Cutting 2,6-naphthoquinodimethane into fragments: lower bounds in the Hubbard model

The molecule is C₁₂H₁₀, with the SMILES C=C1C=CC2=CC(=C)C=CC2=C1. Its 12 carbons, numbered in that order, have one π orbital each, and the 13 bonds are 1–2–…–8, 9–10–11–12, 2–12, 5–11 and 7–9. The Hamiltonian is H = −Σ tᵢⱼhᵢⱼ + U Σ nᵢ↑nᵢ↓, where hᵢⱼ = Σσ (c†ᵢσ cⱼσ + h.c.) hops along a bond. The hopping tᵢⱼ is 1.1 on 1–2, 3–4, 5–6, 7–8, 9–10 and 11–12, and 0.9 on the other bonds, with U = 3.

We bound E₀, the lowest energy of this finite lattice model with 12 π electrons, using interacting pieces of at most six atoms.

Bounds are rounded outwards (lower ones down, upper ones up), unless marked “about”. Gaps and percentages come from the printed numbers.

From above, the best determinant found, which breaks spin symmetry with |n↑ − n↓| up to 0.76, gives −7.581 and a Lanczos vector of spin 0 over 853,776 determinants gives E₀ ≤ −8.893, with a hopping energy of −13.8. For a lower bound, put xᵢ = nᵢ − 1 and qᵢ = xᵢ²/2. Since Σxᵢ = 0, the on-site terms equal 3Σqᵢ. If H is cut into pieces, E₀ is at least the sum of their lowest eigenvalues, each taken over all electron numbers N and spins S (Anderson's bound).

Start with the hexagons with linking pieces. A linking piece is a bond that those rings miss, with its neighbours if that makes at most six. Each term is shared equally among those of the four pieces that contain it. Like pieces share a row.

piece | how many | N, S | energy ≥
−1.1h₁₂ − 0.45(h₂₃ + h₂,₁₂) + 3q₁ + 1.5(q₂ + q₃ + q₁₂) | 2 | 4, 1 | −1.569
−0.45(h₂₃ + h₂,₁₂ + h₅,₁₁) − 1.1(h₃₄ + h₁₁,₁₂) − 0.9h₄₅ + 1.5(q₂ + q₃ + q₅ + q₁₁ + q₁₂) + 3q₄ | 2 | 6, 0 | −3.971

So E₀ ≥ −2×1.569 − 2×3.971 = −11.080. The pieces' ground states disagree: ⟨h₂₃⟩ is 0.54 in {1, 2, 3, 12} but 1.15 in {2, 3, 4, 5, 11, 12} (the symmetry-averaged trial state has 0.67), and ⟨q₆⟩ is 0.028 in {6, 7, 8, 9} but 0.183 in {5, 6, 7, 9, 10, 11} (the trial state has 0.135). Moving a little of a term to the piece where it contributes the higher energy raises the sum.

The next table tunes the shares, then adds a free-electron piece that spans the whole graph (its minimum is −Σ|one-electron levels|), and then lets overlapping pieces trade terms Sᵢ·Sⱼ, xᵢxⱼ and longer hops that cancel in the sum. A piece that lies inside a larger one is dropped.

pieces | how many | atoms in each | equal | tuned | free piece | trades | gap/hopping energy | seconds
bonds | 13 | 2 | −18.357 | −18.325 | −13.259 | −13.259 | 32% | 0.7
stars (an atom and its neighbours) | 10 | 3–4 | −11.400 | −9.961 | −9.961 | −9.932 | 7.5% | 1.0
connected triples | 18 | 3 | −12.707 | −11.462 | −11.089 | −11.044 | 16% | 1.7
hexagons with linking pieces | 4 | 4–6 | −11.080 | −10.212 | −10.157 | −9.894 | 7.3% | 2.5
connected sets of four | 26 | 4 | −12.401 | −9.912 | −9.912 | −9.604 | 5.2% | 6.9
bonds with all their neighbours | 11 | 4–6 | −11.147 | −9.660 | −9.660 | −9.365 | 3.4% | 15

For the bonds with all their neighbours, the three steps remove 66%, 0% and 13% of the equal shares' gap. The connected sets of four end above the hexagons with linking pieces, although the latter have up to six atoms. Without the free piece, the tuned bonds do worse than simply dropping U, which gives about −15.79.

Here is a whole certificate on the bonds with all their neighbours, with the shares from the column “tuned” rounded. Five pieces are left with no terms. Copies are images under the symmetry (1↔8, 2↔7, 3↔9, 4↔10, 5↔11, 6↔12). A piece's slack is its mean in the symmetry-averaged trial state less its bound.

piece | copies | N, S | energy ≥ | slack
−0.55h₁₂ − 0.65h₂₃ − 0.3h₂,₁₂ − 0.5h₃₄ + 1.45q₁ + 1.5q₂ + 2.55q₃ + 0.35q₄ − 0.1q₁₂ | 2 | 4, 0 or 6, 0 | −1.514 | 0.097
−0.55h₁₂ − 0.25(h₂₃ + h₁₁,₁₂) − 0.6h₂,₁₂ + 1.55q₁ + 1.5q₂ − 0.05q₃ + 1.9q₁₂ | 2 | 5, 1/2 | −1.181 | 0.105
−0.6h₃₄ − 0.9h₄₅ − 0.85h₅₆ − 0.45h₅,₁₁ + 0.5q₃ + 2.65q₄ + 3.05q₅ + 1.2q₆ − 0.05q₁₁ | 2 | 5, 1/2 | −2.145 | 0.191

So E₀ ≥ −2×1.514 − 2×1.181 − 2×2.145 = −9.680. The slacks of all copies add up to 0.786, which is this certificate's gap up to rounding, and 49% of that lies in the piece on {3, 4, 5, 6, 11} and its image. The best entry in the table of all the cuts gives −9.365 ≤ E₀ ≤ −8.893.